Barta's bound for the XY model on a polyhedron of 18 triangles, 3 quadrilaterals and 2 hexagons

For 18 spins 1/2, H = Σ (−SᵢˣSⱼˣ − SᵢʸSⱼʸ) over 39 bonds: the path 1–2–…–18, 1–3, 1–4, 1–15, 2–8, 2–9, 3–5, 3–6, 4–13, 4–15, 5–13, 6–8, 7–10, 7–11, 8–10, 9–17, 10–17, 11–18, 12–14, 12–18, 14–16, 14–18, 16–18. Bound the lowest energy E with total Sᶻ = 0, and the step from E to the lowest energy with Sᶻ = 1.

Bounds are rounded outwards (lower ones down, upper ones up) unless marked “about”, and the stars' minima are rounded down. Errors and the step's range come from the printed bounds.

Every exchange element is −1/2, though the graph has odd loops, so E ≥ min Hψ/ψ for any ψ > 0 on the 48,620 configurations with 9 spins down. If a counts antiparallel bonds, ψ = 1 has Hψ/ψ = −0.5a. As a is at most 27 and averages 39×2×9×9/(18×17) = 351/17, −13.5 ≤ E ≤ −10.323.

Take ψ = tᵃ with t = 1.11. Exchanging an antiparallel bond's spins adds −½t^(the change in a) to the diagonal energy. The worst configuration at each a:
a | configurations | down spins of the worst | Hψ/ψ
27 | 272 | {1,3,5,7,9,10,12,14,16} | −½(3 + 12t⁻¹ + 12t⁻²) ≥ −11.776
26 | 1092 | {1,4,6,8,9,11,12,13,16} | −½(3t + 4 + 9t⁻¹ + 7t⁻² + 2t⁻³ + t⁻⁴) ≥ −11.621
25 | 2400 | {1,2,5,8,10,11,13,14,16} | −½(4t + 5 + 12t⁻¹ + 4t⁻²) ≥ −11.749
24 | 3860 | {3,4,6,9,10,11,12,14,15} | −½(t² + 5t + 7 + 9t⁻¹ + 2t⁻²) ≥ −11.757
23 | 5460 | {2,3,5,9,10,11,12,14,15} | −½(2t² + 8t + 7 + 4t⁻¹ + 2t⁻²) ≥ −11.786
22 | 6792 | {1,6,7,9,10,12,13,14,15} | −½(t⁴ + 2t³ + 2t² + 5t + 6 + 3t⁻¹ + t⁻² + 2t⁻³) ≥ −11.623
21 | 7080 | {1,6,8,9,10,12,13,14,15} | −½(t⁴ + 2t³ + 4t² + 8t + 2 + 2t⁻¹ + 2t⁻²) ≥ −11.744
20 | 6024 | {4,5,8,9,10,11,13,14,15} | −½(t⁴ + 3t³ + 7t² + 5t + 2t⁻¹ + 2t⁻²) ≥ −11.611
19 | 4824 | {1,4,7,9,10,11,13,14,15} | −½(3t⁴ + 4t³ + 4t² + 2t + 4 + 2t⁻¹) ≥ −11.488
18 | 4164 | {1,4,7,8,9,10,13,14,15} | −½(3t⁴ + 5t³ + 5t² + 3t + 2) ≥ −11.442
17 | 2892 | {1,4,7,8,10,11,12,13,15} | −½(2t⁵ + 3t⁴ + 4t³ + 2t² + 6t) ≥ −11.260
16 | 1548 | {2,5…9,12,13,14} | −½(t⁵ + 3t⁴ + 5t³ + 3t² + 4t) ≥ −10.607
15 | 1012 | {2,3,5,6,8,9,12,13,14} | −½(5t⁴ + 8t³ + 2t²) ≥ −10.498
14 | 504 | {1…5,9,11,12,13} | −½(4t⁵ + 2t⁴ + 2t³ + 2t² + 4t) ≥ −9.708
13 | 396 | {2,7…14} | −½(4t⁵ + 4t⁴ + 4t³ + 1) ≥ −9.642
12 | 192 | {3…8,10,11,13} | −½(4t⁵ + 6t³ + 2t²) ≥ −8.706
11 | 48 | {1,2,3,5,6,7,8,10,11} | −½(2t⁵ + 4t⁴ + t³ + t² + 3t) ≥ −7.687
10 | 24 | {1…8,10} | −½(3t⁴ + 4t³ + t² + t + t⁻¹) ≥ −6.634
9 | 36 | {1,2,3,6…11} | −½(2t⁵ + 5t⁴ + 2t³) ≥ −6.848
So E ≥ −11.786. Raising t worsens the row a = 23, and lowering it a = 27. Numerically, those values of a hold 18% and 2.4% of the true state's weight.

For comparison, a star of d bonds with Sᶻ = m has its lowest level at −Δ/4 − ½√((d+1)²/4 + (Δ² − 1)m²) if |m| ≤ (d − 1)/2, where Δ = 0 is the zz coupling. Its polarized states, at Δd/4, lie higher. H is half the sum of the stars of 4 and 5 bonds around every site, with the minima −½√(2.5² − 1×0.5²) and −6/4, so E ≥ ½(−12×1.225 − 6×1.5) = −11.85.

The eigenvector certifies −10.96054 ≤ E ≤ −10.96053. Barta's and Rayleigh's bounds, each optimized, with parameters counted after symmetry and errors relative to that upper end:
  tᵃ (1 parameter, 0.2 s): −11.784 (7.5%) and −10.886 (0.68%)
  a factor per bond (4 parameters, 0.2 s): −11.722 (6.9%) and −10.893 (0.62%)
  + pairs at distance 2 (12 parameters, 0.5 s): −11.307 (3.2%) and −10.9544 (0.056%)
  + all pairs (17 parameters, 0.7 s): −11.086 (1.1%) and −10.95994 (0.0054%)
Rayleigh's best t is about 1.158, and at its unrounded value Barta's bound is about −12.7.

With 8 spins down, such functions give [−10.957, −10.81988]. So by them alone the step lies between −10.957 + 10.95994 = 0.00294 and −10.81988 + 11.086 = 0.26612. That sector's eigenvector certifies [−10.82071, −10.82070], and the two eigenvectors narrow the difference to [0.13982, 0.13984].